Stark shift of 2-nitrofuran at 15 kV/cm

Treat 2-nitrofuran (SMILES O=[N+]([O-])c1ccco1), with the dihedral O–N–C–O near 0°, as a rigid rotor with principal axes a, b and c, ignoring nuclear spin and any torsion or inversion (whose tunnelling can average away a component of a real dipole). Its calculated dipole (B3LYP/def2-SVPD) is 5.22 D along the a axis and 0.9 D along the b axis. With no angular momentum about the field, a state is a function of the field's direction n = (x, y, z) in the frame (a, b, c). In GHz, with its rounded rotational constants, a coupling of 0.5034 per D·kV/cm and L = −i n×∇ on the unit sphere,

H = 5.44 L_x² + 1.73 L_y² + 1.32 L_z² − 39.4x − 6.8y.

Bound its lowest eigenvalue E, and how well 15 kV/cm orients the dipole. All claims are about this model, not about experiment.

Bounds, including derived ones and any figure marked "at least", are rounded outwards (lower ones down, upper ones up), and the field term's minimum is rounded down. Gaps and percentages come from the printed bounds.

The field term alone gives E ≥ −39.9825. To use the kinetic energy, take Barta's bound E ≥ min Hψ/ψ with ψ = exp(k·n). The linear part of this local energy is (3.05k_x − 39.4)x + (6.76k_y − 6.8)y, when k_z = 0, and the rest is −5.44(n×k)_x² − 1.73(n×k)_y² − 1.32(n×k)_z². Cancelling the linear part, with k ≈ (12.9, 1.01, 0), proves E ≥ −295, worse than before. The better choice k = (3.1, 0.4, 0) has

Hψ/ψ ≈ −29.945x − 4.096y − 0.2112x² + 3.2736xy − 12.6852y² − 17.4957z².

Add 17.496(x² + y² + z² − 1), which is zero, and complete the squares:

17.28(x + 0.0947y − 0.8662)² + 4.656(y − 0.1354)² + 0.0003z² − 30.5508.

Done in exact fractions, this gives E ≥ −30.551.

From above, k = (3.55, 0.46, 0) has |⟨n⟩| = coth 2|k| − 1/(2|k|) = 0.8603239, with |k| = 3.579679, and energy (0.8603239/3.579679)(1.525·3.55² + 3.38·0.46² − 39.4·3.55 − 6.8·0.46). Hence E ≤ −29.576.

For a convergent ladder, keep the spherical harmonics up to J, and within the rest replace the field term by its minimum, about −39.9825. That lowers H and leaves only shell J + 1 coupled; higher shells lie above 1.32(J + 2)(J + 3) − 39.9825. At J = 0 the coupled levels solve E = −39.4²/[3(−36.93 − E)] − 6.8²/[3(−33.22 − E)], the rest of shell 1 lies at −32.81, and the bound is the least of all these.

J | lower | Ritz (upper) | gap/|E| | time
0 | −48 | 0 | 162% | 5 ms
1 | −44 | −21 | 78% | 7 ms
2 | −36.2 | −27.6 | 29% | 5 ms
3 | −30.6 | −29.2 | 4.7% | 7 ms
4 | −29.652 | −29.564 | 0.30% | 9 ms
5 | −29.6049 | −29.6004 | 0.015% | 10 ms
6 | −29.60301 | −29.60284 | 0.00057% | 10 ms
7 | −29.602955 | −29.602950 | 1.7×10⁻⁵% | 10 ms
8 | −29.602954 | −29.602953 | 3.4×10⁻⁶% | 20 ms

So the exponentials miss E by 3.2% from below and 0.091% from above, and the ladder passes them at J = 4 and J = 5. Second-order perturbation theory, −(39.4²/3.05 + 6.8²/6.76)/3 = −172, is too low by at least 140. Harmonic libration about the field, with quanta 10.27 and 12.12, gives half their sum less 39.9825, or −28.79, too high by at least 0.81. Taken alone, the dipole along a gives [−29.224, −29.223] and the dipole along b gives [−1.9232, −1.9231]; their sum is too low by at least 1.5.

E is concave in the field, and its slope against the relative field is −√(39.4² + 6.8²)⟨cos⟩, for the angle between dipole and field. At 14.85 and 15.15 kV/cm it is at least −29.25934 and −29.94686, against at most −29.60295 midway. So (−29.25934 + 29.60295)/0.01 ≤ √(39.4² + 6.8²)⟨cos⟩ ≤ (−29.60295 + 29.94686)/0.01, and for 2-nitrofuran ⟨cos⟩ lies in [0.85940, 0.86016]. The last Ritz state has ⟨n⟩ = (0.853, 0.111, 0), uncertified, for a dipole along (0.985, 0.17, 0). The next eigenvalue of this H, 3.05 above E without a field, lies in [−15.62579, −15.62578] by the last row's matrices, which is 13.9771 to 13.9772 above it.

Gaps and ratios use the printed bounds unless stated. Intermediate decimals and uncertified values are each rounded from full precision, but the libration estimate uses the printed ones. The comparisons with E use the table's best bounds, which are tighter than the worked exponentials'.